Temple's bound with a proved gap for a 14-site piece of the square lattice in the Hubbard model

The sites, with one orbital each, lie on a square grid:

 1   2   3   4       5
 6   7       8   9  10
11  12  13  14

The 16 nearest-neighbour bonds are 1–2–3–4, 6–7, 8–9–10, 11–12–13–14, 1–6, 2–7, 4–8, 5–10, 6–11, 7–12 and 8–14. The Hamiltonian is H = −t Σ hᵢⱼ + U Σ nᵢ↑nᵢ↓, where hᵢⱼ = Σσ (c†ᵢσ cⱼσ + h.c.) hops along a bond. Here t = 1 and U = 8, so energies are in units of t.

With four electrons and total spin 0, this finite lattice model has 3,185 multiplets, with energies E₀ ≤ E₁ ≤ …. We bound E₀ from both sides, using only products of the Hamiltonian with vectors.

Bounds are rounded outwards: lower ones (including Temple's ρ) down, and upper ones (the mean energies) up. Differences and percentages come from the printed numbers.

Temple's inequality says that a state with mean energy m and variance σ² gives E₀ ≥ m − σ²/(ρ − m), provided that m < ρ ≤ E₁. It follows from ⟨(H − E₀)(H − ρ)⟩ ≥ 0. A Ritz value for E₁ is an upper bound, so it can't serve as ρ. But the repulsion is positive, so no level Eⱼ falls as U grows, and at U = 0 all are known. The one-electron levels are ±2.5623, ±2.0097, ±1.6180, ±1.3460, ±0.7387, ±0.6180 and ±0.1953. Listing their occupations from the lowest up, the free singlets begin:

level | occupations | energy
E₀ | 22 | −9.1440
E₁ | 211 | −8.7523
E₂ | 2101 | −8.4803
E₃ | 202 | −8.3606
E₄ | 121 | −8.1997
E₅ | 2011 | −8.0886
E₆ | 1201 | −7.9277
E₇ | 21001 | −7.8730
E₈ | 2002 | −7.8166
E₉ | 112 | −7.8080
E₁₀ | 210001 | −7.7523
E₁₁–E₁₂ | 1111 | −7.5360

The free E₁ gives ρ = −8.753, but at U = 8 the best trial state has m = −8.114459, which is above it. So start from E₁₁ ≥ −7.537 and raise U in steps, with the start and the steps planned from the numerical low spectrum up to the final U. Eⱼ ≥ x means that at most j levels lie below x, so finding i of them in a window under x leaves at most j − i below the window, there and at all larger U. Residuals verify each value to 10⁻⁴ (0.1 s in all, without the planning).

U | known | eigenvalues found below that | conclusion
0.7 | E₁₁ ≥ −7.537 | −7.5470, −7.5731, −7.6023, −7.6616, −7.7382 | E₆ ≥ −7.739
1.4 | E₆ ≥ −7.739 | −7.7508, −7.7886, −7.8575 | E₃ ≥ −7.858
3.3 | E₃ ≥ −7.858 | −7.8622 | E₂ ≥ −7.863
7.9 | E₂ ≥ −7.863 | −7.8673 | E₁ ≥ −7.868

So ρ = −7.868 is valid at U = 8, whereas such a chain from E₈ or E₁₀ is estimated to end near −8.09 or −8.07. The trial states are Lanczos vectors grown from the free ground singlet, which has Σ⟨nᵢ↑nᵢ↓⟩ = 2×0.01240 + 2×0.02120 + 2×0.00394 + 2×0.02141 + 0.00038 + 0.04564 + 0.05373 + 0.11605 + 0.03347 + 0.00629 = 0.37346, and so m ≈ −9.1440 + 8×0.37346. The tridiagonal matrix begins with −6.16, 4.31, 10.99, 2.74, 4.71 on its diagonal and 4.38, 5.03, 8.62, 4.68 beside it. Lehmann's bound is Temple's for the vector of the same Krylov space that makes it highest. Widths are shares of the 1.96 that m gains in all.

Lanczos steps | m ≥ E₀ | σ² | ρ − m | Temple | width | Lehmann | width
0 | −6.156 | 19.2 | −1.712 | no bound | – | no bound | –
1 | −7.745 | 2.95 | −0.123 | no bound | – | no bound | –
2 | −7.91648 | 0.726 | 0.04848 | −22.9 | 764% | −21.1 | 673%
3 | −8.0267 | 0.359 | 0.1587 | −10.29 | 115% | −9.57 | 79%
4 | −8.064 | 0.157 | 0.196 | −8.87 | 41% | −8.56 | 25%
6 | −8.098 | 0.0417 | 0.230 | −8.28 | 9.3% | −8.193 | 4.8%
8 | −8.10814 | 0.0175 | 0.24014 | −8.182 | 3.8% | −8.138 | 1.5%
10 | −8.1119 | 0.00668 | 0.2439 | −8.140 | 1.4% | −8.122 | 0.52%
12 | −8.1136 | 0.00330 | 0.2456 | −8.128 | 0.73% | −8.1177 | 0.21%
15 | −8.11434 | 0.000388 | 0.24634 | −8.1160 | 0.085% | −8.11507 | 0.037%
20 | −8.1144528 | 0.000023 | 0.2464528 | −8.114547 | 0.0048% | −8.114491 | 0.0019%
25 | −8.114459 | 0.0000014 | 0.246459 | −8.114465 | 0.00031% | −8.114462 | 0.00015%

Taking E₀ ≈ −8.114459, after six steps the upper bound is off by 0.016 and Temple's by 0.17. The inequality allows the admixed states to sit at ρ, 0.246 above E₀, while their typical excitation energy σ²/(m − E₀) is 0.0417/0.016 ≈ 2.6. Temple's last bound is −8.114465, and Lehmann's best gives −8.114462 ≤ E₀ ≤ −8.114459. This singlet is nondegenerate, with the next at least 0.246459 higher.